An electron in a spherical shell with a metal core: local-energy bounds

In effective atomic units, H = −½∇² − 0.5/(r² − 1) acts in the 3D continuum region 1 < r < 2, with ψ = 0 on both walls. The potential is the attraction to the electron's image in a grounded metal core. Bound E, the lowest level with ℓ = 0, from both sides. Levels are counted within that sector.

Bounds are rounded outwards (lower ones down, upper ones up). Gaps come from the printed numbers.

Put r = 1 + x and write the radial function as f(x)/r. On 0 < x < 1,
  Hf = [−(2x + x²)f″ − f]/(4x + 2x²).
The boundary conditions are f(0) = 0 and f(1) = 0. If f > 0 inside, E lies between the extremes of the local energy e = Hf/f (Barta). For e to stay finite, f needs f″(0) = −½f′(0) and f″(1) = 0.

Degree 4 allows:
  f = x(1 − x)(12 + 9x − 10x²) = 12x − 3x² − 19x³ + 10x⁴,
  f′ = 12 − 6x − 57x² + 40x³,
  f″ = −6 − 114x + 120x²,
  (4x + 2x²)·Hf = 237x² − 107x³ − 130x⁴,
  e = (237 + 130x)/(48 + 60x − 22x² − 20x³).
Expand both polynomials in x^j(1 − x)^(3 − j):
j | numerator | denominator | ratio
0 | 237 | 48 | 4.94
1 | 841 | 204 | 4.12
2 | 971 | 242 | 4.01
3 | 367 | 66 | 5.56
The denominators are positive, so f has no other zero and e is a weighted mean of the ratios. Rows 2 and 3, rounded outwards, prove 4.01 ≤ E ≤ 5.57.

Degree 8 does better:
  f = x(1 − x)(292 + 219x − 193x² − 127x³ + 51x⁴ + 31x⁵ − 12x⁶) = 292x − 73x² − 412x³ + 66x⁴ + 178x⁵ − 20x⁶ − 43x⁷ + 12x⁸,
  f′ = 292 − 146x − 1236x² + 264x³ + 890x⁴ − 120x⁵ − 301x⁶ + 96x⁷,
  f″ = −146 − 2472x + 792x² + 3560x³ − 600x⁴ − 1806x⁵ + 672x⁶,
  (4x + 2x²)·Hf = 5163x² + 1300x³ − 7978x⁴ − 2538x⁵ + 4232x⁶ + 505x⁷ − 684x⁸,
  e = (5163 + 6463x − 1515x² − 4053x³ + 179x⁴ + 684x⁵)/(1168 + 1460x − 334x² − 894x³ − 50x⁴ + 226x⁵ + 14x⁶ − 24x⁷).
Expand both polynomials in x^j(1 − x)^(7 − j):
j | numerator | denominator | ratio
0 | 5163 | 1168 | 4.42038
1 | 42604 | 9636 | 4.42134
2 | 145686 | 32954 | 4.42089
3 | 266022 | 60216 | 4.41780
4 | 278782 | 63114 | 4.41712
5 | 167121 | 37800 | 4.42119
6 | 53037 | 12006 | 4.41754
7 | 6921 | 1566 | 4.41954
Rows 4 and 1, rounded outwards, prove 4.41711 ≤ E ≤ 4.42134. Subdivision sharpens that to 4.41877 ≤ E ≤ 4.42075, with e least near x = 0.56.

The next level in the sector is Δ ≈ 14.6 higher. Polynomials fitted to flatten e about a numerical solution's energy, checked exactly, give:
degree | lower | upper | gap/Δ | seconds
6 | 4.400 | 4.439 | 0.0027 | 0.007
8 | 4.41895 | 4.41942 | 3.2e-5 | 0.01
10 | 4.4191791 | 4.4191826 | 2.4e-7 | 0.02

At E ≈ 4.419 the eigenfunction's series begins x − 0.25x² − 1.41x³ + 0.227x⁴ + 0.605x⁵, and f/292 begins x − 0.25x² − 1.41x³ + 0.226x⁴ + 0.610x⁵. The printed f of degree 8 has ⟨r⟩ ≈ 1.493, against 1.493 for the eigenfunction (both uncertified). Its bounds are 1.4e-4 Δ apart, while its mean energy agrees with E to 1e-8 Δ.

The sector's lowest level of H + gr² is concave in g, with slope ⟨r²⟩. Local-energy bounds put it above 4.64514 at g = 0.1, above 4.19281 at g = −0.1 and below 4.41919 at g = 0. The two chords give 2.2595 ≤ ⟨r²⟩ ≤ 2.2638.